One electron in H₆⁵⁺, with neighbouring nuclei 1.65 bohr apart

Nuclei of charges 1, 1, 1, 1, 1 and 1 are fixed on one triangle and then the other of a right prism with all edges 1.65 bohr. In atomic units and in the continuum, an electron has h = −∇²/2 − Σ Zₖ/rₖ. Bound its lowest level E.

Final and intermediate bounds are rounded outwards (lower ones down, upper ones up), with their coefficients and those of P rounded in the safe direction and distances between nuclei down. Gaps come from the printed bounds.

1. The united atom. With kinetic shares 1/6, 1/6, 1/6, 1/6, 1/6, 1/6, h is an average of atoms of charge 6, so E ≥ −6²/2 = −18.

2. One function on each nucleus. With K = (κ² − ∇²)/2, each 1/rₖ is K/κ on e^(−κrₖ) and at most K/(2κ) on its K-orthogonal complement (Coulomb Sturmians). In K's inner product their normalized overlap is S = (1 + κd)e^(−κd) at distance d. So h's nth level is at least −κ²/2 if Σ Zₖ + λₙ ≤ 2κ, where λₙ is the nth largest eigenvalue of SₖₗZₗ.
At κ = 3.54, S is at most 0.0199 (d = 1.65) and 0.0024 (d = 1.65√2), and λ₁ is at most the largest row sum:
nuclei 1, 2, 3, 4, 5 and 6: 1 + 3·0.0199 + 2·0.0024 ≤ 1.065
As 6 + 1.065 ≤ 2·3.54, E ≥ −3.54²/2 ≥ −6.266.

3. Sharing between pairs of nuclei. Take a charge 1/2 from each end of 1–5, 1–6, 2–4, 2–6, 3–4, 3–5, and share the kinetic energy in proportion to charge. That makes h an average of diatomics h′ with charges 3 and 3. Rounding a length down only lowers the lowest level of h′ (Lieb and Simon). Let R be a diatomic's length, and r₁ and r₂ the distances to its ends. Put ξ = (r₁ + r₂)/R, η = (r₂ − r₁)/R, x = η² and ψ = (ξ + c)^σ·e^(−pξ)P(x), with σ = 6R/(2p) − 1. Then h′ψ/ψ + 2p²/R² = (GP/P − f)/(2r₁r₂), where y = 1/(ξ + c),
f = σ[2pc + σ + 1 − 2(p(c² − 1) + cσ)y + (σ − 1)(c² − 1)y²] and GP = (1 − x)(p²P − 2P′ − 4xP″) + 4xP′.
By Barta's inequality, P > 0 and GP ≥ P·max f prove that h′ is at least −2p²/R². P comes from the power series, and a polynomial is nonnegative on [0, 1] if its coefficients' running sums are.
R = 2.33, p = 4: σ = 13.98/8 − 1 = 0.7475, and c = 0.9 gives f ≤ 6.689 + 0.131y + 0.036y² ≤ 6.768 for 0 < y ≤ 1/1.9. P = 1 + 4.61x + 4.51x² + 1.93x³ + 0.48x⁴ has GP − 6.768P = 0.012 + 0.09952x + 0.17632x² − 0.16224x³ + 8.11136x⁴ − 7.68x⁵, with running sums 0.012, 0.11152, 0.28784, 0.1256, 8.23696, 0.55696. So h′ ≥ −2·4²/2.33² ≥ −5.895.
Hence E ≥ −5.895.

4. A trial state. Put (3 + 3s + s²)e^(−s) at the centre of charge, with s = 2.3r. Its kinetic energy is (3/22)·2.3², and its potential is 2.3·v(s), with v = 1/s − (1/s + 148/99 + 98s/99 + 4s²/11 + 2s³/27 + 2s⁴/297)e^(−2s).
Charge 6 at distance 1.65√(7/12): s ≤ 2.8985 and v ≥ 0.31450.
So E ≤ (3/22)·2.3² − 2.3·(6·0.31450) ≤ −3.618.

Result: −5.895 ≤ E ≤ −3.618. Relative to the trial state's total binding, 3.618, the gaps are 398% (united atom), 73.2% (Sturmians) and 62.9% (pairs of nuclei). A Gaussian basis gives −3.727 (uncertified), 2.168 above the lower bound and 0.109 below the upper. The nuclei repel by 9/1.65 + 6/(1.65√2) ≥ 8.025, so the total is at least 2.13, above the −1/2 of separated nuclei.

Second case. Nuclei of charges 1, 1, 1, 1, 1 and 1 are fixed on one triangle and then the other of a right prism with all edges 2 bohr.

1. The united atom. As in the last case.

2. One function on each nucleus.
At κ = 3.52, S is at most 0.0071 (d = 2) and 0.0006 (d = 2√2), and λ₁ is at most the largest row sum:
nuclei 1, 2, 3, 4, 5 and 6: 1 + 3·0.0071 + 2·0.0006 ≤ 1.023
As 6 + 1.023 ≤ 2·3.52, E ≥ −3.52²/2 ≥ −6.196.

3. Sharing between pairs of nuclei. Take a charge 1/2 from each end of 1–5, 1–6, 2–4, 2–6, 3–4, 3–5, and share the kinetic energy in proportion to charge. That makes h an average of diatomics h′ with charges 3 and 3. Rounding a length down only lowers the lowest level of h′ (Lieb and Simon).
R = 2.82, p = 4.72: σ = 16.92/9.44 − 1 ≈ 0.79237, and c = 0.9 gives f ≤ 8.153 + 0.292y + 0.032y² ≤ 8.316 for 0 < y ≤ 1/1.9. P = 1 + 6.98x + 9.75x² + 5.85x³ + 1.97x⁴ + 0.43x⁵ has GP − 8.316P = 0.0024 + 0.059152x + 0.130168x² − 0.15436x³ + 0.317288x⁴ + 9.415384x⁵ − 9.579712x⁶, with running sums 0.0024, 0.061552, 0.19172, 0.03736, 0.354648, 9.770032, 0.19032. So h′ ≥ −2·4.72²/2.82² ≥ −5.603.
Hence E ≥ −5.603.

4. A trial state. Put (3 + 3s + s²)e^(−s) at the centre of charge, with s = 2r. Its kinetic energy is (3/22)·2², and its potential is 2·v(s), with v = 1/s − (1/s + 148/99 + 98s/99 + 4s²/11 + 2s³/27 + 2s⁴/297)e^(−2s).
Charge 6 at distance 2√(7/12): s ≤ 3.0551 and v ≥ 0.30303.
So E ≤ (3/22)·2² − 2·(6·0.30303) ≤ −3.090.

Result: −5.603 ≤ E ≤ −3.090. Relative to the trial state's total binding, 3.090, the gaps are 483% (united atom), 101% (Sturmians) and 81.3% (pairs of nuclei). A Gaussian basis gives −3.196 (uncertified). The nuclei repel by 9/2 + 6/(2√2) ≥ 6.621, so the total is at least 1.018, above the −1/2 of separated nuclei.

Third case. Nuclei of charges 1, 1, 1, 1, 1 and 1 are fixed on one triangle and then the other of a right prism with all edges 3 bohr.

1. The united atom. As in the last case.

2. One function on each nucleus.
At κ = 3.51, S is at most 0.0004 (d = 3) and 0.0001 (d = 3√2), and λ₁ is at most the largest row sum:
nuclei 1, 2, 3, 4, 5 and 6: 1 + 3·0.0004 + 2·0.0001 ≤ 1.002
As 6 + 1.002 ≤ 2·3.51, E ≥ −3.51²/2 ≥ −6.161.

3. A ball around each nucleus. For any vector field F, −∇² ≥ div F − F². Take F outward, of size Z(1 − x²) with x = r/a, in disjoint balls of radius a, and zero outside. In a ball that leaves the potential −W, with W ≤ Z²(1 − x²)²/2 + 2Zx/a + Σ Zₖ/(dₖ − ax), summed over the other nuclei at distances dₖ. That sum is convex, so it lies below its chord. The resulting quartic is convex for x ≥ 0.6, and below that x² − x⁴/2 ≥ 0.82x². Outside the balls the attraction is harmonic, so it peaks on a surface, where it's below W. Hence E ≥ −max W.
Nuclei 1, 2, 3, 4, 5 and 6, a = 1.5: the chord runs from 3/3 + 2/4.242 ≤ 1.472 to 3/1.5 + 2/2.742 ≤ 2.730, so
W ≤ 1.972 + 2.592x − x² + x⁴/2 ≤ max(1.972 + 0.6·2.592 − 0.36·0.82, 4.064) = 4.064.
So E ≥ −4.064.

4. A trial state. Put (3 + 3s + s²)e^(−s) at the centre of charge, with s = 1.4r. Its kinetic energy is (3/22)·1.4², and its potential is 1.4·v(s), with v = 1/s − (1/s + 148/99 + 98s/99 + 4s²/11 + 2s³/27 + 2s⁴/297)e^(−2s).
Charge 6 at distance 3√(7/12): s ≤ 3.2079 and v ≥ 0.29229.
So E ≤ (3/22)·1.4² − 1.4·(6·0.29229) ≤ −2.187.

Result: −4.064 ≤ E ≤ −2.187. Relative to the trial state's total binding, 2.187, the gaps are 723% (united atom), 182% (Sturmians) and 85.8% (balls). A Gaussian basis gives −2.288 (uncertified). The nuclei repel by 9/3 + 6/(3√2) ≥ 4.414, so the total is at least 0.35, above the −1/2 of separated nuclei.